Bound states of a tree with five attractive vertices and one lead

The wires are AB, AD, BC, CF, GH, HI, HK, IJ, IL, KN of length 1; BE, DG, KM of length 2. A half-infinite lead starts at K. A continuous ψ has the energy ∫ψ′² + Σαψ(vertex)², with α = −1 at A, C, D, G and H; α = 0 at E, I, J, L, M and N; α = 2 at B, F and K. Count the levels λ = −κ² below the continuum, and bound them.

Bounds on λ and κ are rounded outwards (lower ones down, upper ones up), and for the supersolution κ coth κℓ is rounded down and κ/sinh κℓ up. Percentages and factors come from the printed bounds, and are rounded up.

For given vertex values, named after the vertices, the least energy is approached with ψ linear on the wires and nearly constant on the leads:

A² + 9B²/2 + C² + D²/2 + E²/2 + 3F² + G²/2 + 2H² + 3I² + J² + 9K²/2 + L² + M²/2 + N² − 2AB − 2AD − 2BC − BE − 2CF − DG − 2GH − 2HI − 2HK − 2IJ − 2IL − KM − 2KN
= (1/2)(E − B)² + 3(F − C/3)² + (2/3)(C − 3B/2)² + (5/2)(B − 2A/5)² + (3/5)(A − 5D/3)² − (7/6)(D + 3G/7)² + (5/7)(G − 7H/5)² + (J − I)² + (L − I)² + (I − H)² − (2/5)(H + 5K/2)² + (1/2)(M − K)² + (13/2)(K − 2N/13)² + (11/13)N².

With two negative squares, there are exactly two negative levels.

Cutting every wire at its midpoint lowers all levels, and forcing ψ = 0 at a vertex's neighbours raises the lowest. Either way, each attractive vertex is left at the centre of a star, whose κ solves one equation.

vertex | cut star | pinned star
A, C | κ[2 tanh(κ/2)] = 1, κ ≤ 1.044 | unbound: Σ1/ℓ = 2 ≥ 1
D, G | κ[tanh(κ/2) + tanh(κ)] = 1, κ ≤ 0.888 | unbound: Σ1/ℓ = 3/2 ≥ 1
H | κ[3 tanh(κ/2)] = 1, κ ≤ 0.84 | unbound: Σ1/ℓ = 3 ≥ 1

So λ₁ ≥ −1.09. No pinned star binds, though the network does.

For given vertex values, the least energy plus κ²∫ψ² is a quadratic form. Its matrix Q has the diagonal α + κ×(leads) + Σκ coth κℓ and the off-diagonals −κ/sinh κℓ. At κ = 0.73, (κ coth κℓ, κ/sinh κℓ) is (1.171, 0.917) for ℓ = 1; (0.813, 0.359) for ℓ = 2. Rounded down and applied to (82, 18, 16, 102, 8, 5, 68, 33, 15, 12, 7, 12, 4, 6), Q gives

A: 1.342×82 − 0.917×(18 + 102) = 0.004
B: 5.155×18 − 0.917×(82 + 16) − 0.359×8 = 0.052
C: 1.342×16 − 0.917×(18 + 5) = 0.381
D: 0.984×102 − 0.917×82 − 0.359×68 = 0.762
E: 0.813×8 − 0.359×18 = 0.042
F: 3.171×5 − 0.917×16 = 1.183
G: 0.984×68 − 0.359×102 − 0.917×33 = 0.033
H: 2.513×33 − 0.917×(68 + 15 + 7) = 0.399
I: 3.513×15 − 0.917×(33 + 12 + 12) = 0.426
J: 1.171×12 − 0.917×15 = 0.297
K: 5.885×7 − 0.917×(33 + 6) − 0.359×4 = 3.996
L: 1.171×12 − 0.917×15 = 0.297
M: 0.813×4 − 0.359×7 = 0.739
N: 1.171×6 − 0.917×7 = 0.607

Such a positive vector with no negative row (a supersolution) makes Q positive semidefinite, so λ₁ ≥ −0.5329. In general Q has one negative pivot for each level below −κ². Take the pivots from A to N.

At κ = 0.725 they are 1.34, 4.52, 1.15, 0.248, 0.763, 2.39, 0.438, 0.585, 2.07, 0.762, 2.90, 0.213, 0.695, 0.305, and at 0.724 the negative one is L's −0.016, so −0.5257 ≤ λ₁ ≤ −0.5241.
At κ = 0.323 they are 1.07, 3.73, 0.810, −0.590, 0.528, 1.97, 0.915, 1.05, 2.18, 0.592, 3.36, 0.104, 0.404, 0.018, and at 0.322 the negative ones are D's −0.59 and N's −0.040, so −0.10433 ≤ λ₂ ≤ −0.10368.

Against those upper bounds, κ² of the deepest cut stars overstates the binding energies by at most a factor of 2.1 and a factor of 11, and the supersolution, with κ set just above the numerical ground state's, overstates the first by at most 1.7%.

With R the inverse of the zero-energy form's matrix, changing one α by −1/Rᵥᵥ makes that form singular, and a level passes through zero.

vertex | α | Rᵥᵥ | the count becomes
A | −1 | −15/11 | 1 for α ≥ −4/15 ≈ −0.267
B | 2 | 2/11 | 3 for α < −7/2
C | −1 | 21/11 | 3 for α < −32/21 ≈ −1.52
D | −1 | −12/11 | 1 for α ≥ −1/12 ≈ −0.0833
E | 0 | 24/11 | 3 for α < −11/24 ≈ −0.458
F | 2 | 6/11 | 3 for α < 1/6 ≈ 0.167
G | −1 | −14/11 | 1 for α ≥ −3/14 ≈ −0.214
H | −1 | −15/11 | 1 for α ≥ −4/15 ≈ −0.267
I | 0 | −4/11 | 1 for α ≥ 11/4
J | 0 | 7/11 | 3 for α < −11/7 ≈ −1.57
K | 2 | 2/11 | 3 for α < −7/2
L | 0 | 7/11 | 3 for α < −11/7 ≈ −1.57
M | 0 | 24/11 | 3 for α < −11/24 ≈ −0.458
N | 0 | 13/11 | 3 for α < −11/13 ≈ −0.846